The saturation field of a spin-(½, 2, ½) Heisenberg strip with three sites and one pentagon per cell

Each cell n ∈ ℤ has spins aₙ, bₙ and cₙ of lengths ½, 2 and ½ (ħ = 1), and

H = H₀ − h Sᶻ_total, with H₀ = Σₙ [aₙ·cₙ + bₙ·aₙ₊₁ − 0.5 aₙ·aₙ₊₁ + cₙ·bₙ₊₁].

Bracket h_sat, the least h at which the polarized state is a ground state.

Bounds are rounded outwards (lower ones down, upper ones up), but values after ≈ are rounded to the nearest. Excesses come from the printed numbers, and the one after “up to” is rounded up.

The polarized state has ⟨H₀⟩ = 1/4 + 2 × 1 − 0.5 × 1/4 = 2.125 per cell. A magnon (one spin lowered by a step) of momentum k costs an eigenvalue of h + T, where the Hermitian matrix T has

T_aa = −2 − 0.5 cos k, T_bb = −1, T_cc = −2.5, T_ab = e^(−ik), T_ac = 0.5, T_bc = e^(−ik).

With u = cos k, det(h + T) = h³ − 0.5uh² − 5.5h² + 1.75uh + 7.25h + 2u² − 0.75u − 1.25. This is h(h − 3)² at k = 0 and (h − 3)(h² − 2h − 0.5) at k = π. Over all k, the largest root in h occurs at k ≈ 0.428π. Below it a magnon lowers the energy, so h_sat ≥ h₁ ≈ 3.58037.

For each spin let ν = s − Sᶻ and β = S⁺/√(2s). Then, summing the quadratic form over sites, H = const + β†(h + T)β + V, with

V = Σₙ [ν(aₙ)ν(cₙ) + ν(bₙ)ν(aₙ₊₁) − 0.5 ν(aₙ)ν(aₙ₊₁) + ν(cₙ)ν(bₙ₊₁) + (h − 1) ν(bₙ)(ν(bₙ) − 1)/4].

Magnons attract through ν(aₙ)ν(aₙ₊₁), so h₁ might not suffice.

N magnons that change H₀ by E prove h_sat ≥ −E/N. A site named twice is lowered twice. On Bloch sums of the magnon pairs a₁a₂, b₁c₁, c₁a₂ and c₁c₂ with momentum π, H₀ changes by [[−4.5, 0, 0.5, 0], [0, −3.5, 1, −1], [0.5, 1, −4.5, 0.5], [0, −1, 0.5, −5]], with lowest level at most −6.1104, so h_sat ≥ 3.0552, not yet above h₁. Each row below limits the span from the first magnon to the last, in sites ordered a₁, b₁, c₁, a₂, …, which cramps the larger N.

N | greatest span | states | momentum | mean span | h_sat ≥ | above h₁?
2 | 48 | 145 | 0.88π | 17.4 | 3.5735 | no
3 | 24 | 877 | 0.6π | 13.9 | 3.5431 | no
4 | 12 | 887 | 0 | 8.8 | 3.3607 | no
5 | 8 | 559 | 0 | 6.9 | 2.8241 | no
6 | 6 | 283 | π | 5.7 | 2.1576 | no

From above, H is the sum of the translates of

K = a₂·c₂ + b₂·a₃ − (1/2) a₂·a₃ + c₁·b₂ − h[(1/2) (aᶻ₂ + aᶻ₃ + cᶻ₁ + cᶻ₂) + bᶻ₂],

whose polarized state lies below all its states with 1, 2, 3 and 4 magnons beyond h ≈ 4.8611, 4.283, 3.611 and 2.305 respectively (no larger number needs more than the highest of these), so h_sat ≤ 4.862. Longer runs of sites, and added terms that cancel between translates, give these upper bounds:

best cluster tried of each length | equal shares | best terms added | excess over 3.5803 | time
c₁…a₃ | 4.862 | 3.624 | 1.2% | 0.08 s
b₁…a₃ | 5.178 | 3.622 | 1.2% | 0.3 s
a₁…a₃ | 5.663 | 3.603 | 0.63% | 1 s
c₁…a₄ | 4.460 | 3.600 | 0.55% | 6 s

So 3.5803 ≤ h_sat ≤ 3.600, which leaves open an excess of up to 0.55% over h₁. The upper bound comes from the row c₁…a₄, by a separate certificate that is not printed.

With coupling g on aₙ·cₙ + bₙ·aₙ₊₁ + cₙ·bₙ₊₁:

g | h₁ | reached at | best upper bound on c₁…a₄
0.25 | 0.8416 | k ≈ 0.324π | 0.8416
0.5 | 1.7420 | k ≈ 0.382π | 1.7437
1.5 | 5.4340 | k ≈ 0.448π | 5.4621
2 | 7.2929 | k ≈ 0.459π | 7.3267
3 | 11.0172 | k ≈ 0.472π | 11.0573